Grand potential of free fermions on the face-centred cubic lattice with second neighbours at T = 1/2

The infinite face-centred cubic lattice with second neighbours has a site at each integer (r₁,r₂,r₃). Bonds join sites that differ by (1,0,0), (0,1,0), (0,0,1), (1,−1,0), (1,0,−1), (0,1,−1), (1,−1,−1), (1,−1,1) or (1,1,−1). Spinless fermions hop with the one-particle matrix h, whose elements are −1 on every bond, with site energies 1 measured from the chemical potential. With Boltzmann's constant 1, bound W = 1/2 − T ln 2 − Ω, where Ω is the grand potential per site.

Bounds are rounded outwards (lower ones down, upper ones up), and the gaps between them come from the printed numbers.

Over h's eigenvalues ε, Ω = ⟨ε⟩/2 − T⟨ln 2cosh(ε/2T)⟩. So W is the mean of g(x) = (1/2) ln cosh(√x) over the spectrum of x = h². As a sum of T ln(1 + x/ν²) over Matsubara frequencies ν, g has derivatives of alternating sign. The largest absolute row sum of h is 19, so x ≤ 361.

Summing the squares in a row of hᵏ gives the diagonal of h²ᵏ.
h²: 19×1² = 19; h⁴: 19² + 12×6² + 24×4² + 12×3² + 30×2² + 6×1² = 1411; h⁶: 12×84² + 6×78² + 65² + 24×42² + 12×27² + 24×24² + 8×21² + 48×15² + 30×9² + 12×7² + 24×6² + 24×3² + 6×1² = 208741.

For k = 0, 1, …, the moments mₖ = ⟨xᵏ⟩ begin 1, 19, 1411, 208741, 39506755, 8284159609, 1841319485941. The means of (361 − x)xᵏ begin 342, 5448, 300630, 35848746, 5977778946, 1149262132908.

A Gauss, Radau or Lobatto rule replaces the spectrum by a few weighted nodes with the same moments up to order K, fixing none, one or both ends of x's range as nodes. The others are the roots of a polynomial that is orthogonal under the weight which vanishes at those ends. The rule integrates a Hermite interpolant of g, whose remainder has one sign, so rules with a node at 0 give lower bounds and the others upper bounds.
K = 1: Lobatto gives (18/19) g(0) + (1/19) g(361), so W ≥ 0.481.
   Gauss gives g(19), so W ≤ 1.833.
K = 2: Radau gives 0.7442 g(0) + (361/1411) g(1411/19), so W ≥ 1.013.
   Radau gives 0.9911 g(908/57) + 0.008897 g(361) ≈ 1.635 + 0.081, so W ≤ 1.716.
K = 3: Lobatto gives 0.6739 g(0) + 0.3228 g(55.18) + 0.003284 g(361) ≈ 0 + 1.087 + 0.030, so W ≥ 1.117.
   Gauss, from the roots of 175x² − 30322x + 329193, gives 0.95092 g(11.638) + 0.049081 g(161.63) ≈ 1.293 + 0.295, so W ≤ 1.588.
K = 4: Radau, from the roots of x² − 230.916x + 6162.15, gives 0.5170 g(0) + 0.45864 g(30.792) + 0.024374 g(200.12) ≈ 0 + 1.1136 + 0.1640, so W ≥ 1.277.
   Radau, from the roots of x² − 145.24x + 1434.7, gives 0.9347 g(10.66) + 0.06423 g(134.6) + 0.001085 g(361) ≈ 1.203 + 0.350 + 0.010, so W ≤ 1.563.

Gaps are relative to the last row's midpoint, W ≈ 1.43, and some odd K are skipped.
K | W ≥ | W ≤ | gap/W
5 | 1.309 | 1.519 | 15%
6 | 1.358 | 1.505 | 10%
7 | 1.369 | 1.479 | 7.7%
8 | 1.389 | 1.472 | 5.8%
10 | 1.406 | 1.455 | 3.4%
12 | 1.415 | 1.445 | 2.1%
14 | 1.420 | 1.439 | 1.3%
These rules and 14 exact moments took 0.2 s. The high-temperature series begins 19/4 − 1411/24 + 208741/90 − 134322967/1008 ≈ −130992, with growing terms. At K = 8, knowing only x ≤ 722 gives W ≤ 1.476, and having no ceiling W ≤ 1.479, which multiply the gap by 1.0 and 1.1.

Now reverse the hopping's sign on the (1,0,−1) and (0,1,−1) bonds.
h²: 19×1² = 19; h⁴: 19² + 12×6² + 12×4² + 12×3² + 30×2² + 6×1² = 1219; h⁶: 2×84² + 79² + 2×78² + 8×72² + 4×66² + 16×30² + 8×24² + 14×21² + 8×18² + 26×15² + 18×12² + 16×9² + 12×7² + 24×6² + 66×3² + 6×1² = 130981.
The moments become 1, 19, 1219, 130981, 18252739, 2900086009, …, first differing at m₂. With the same K for both models, it takes K = 10 to prove that this raises Ω, by W ≤ 1.405 against the old bound, W ≥ 1.406.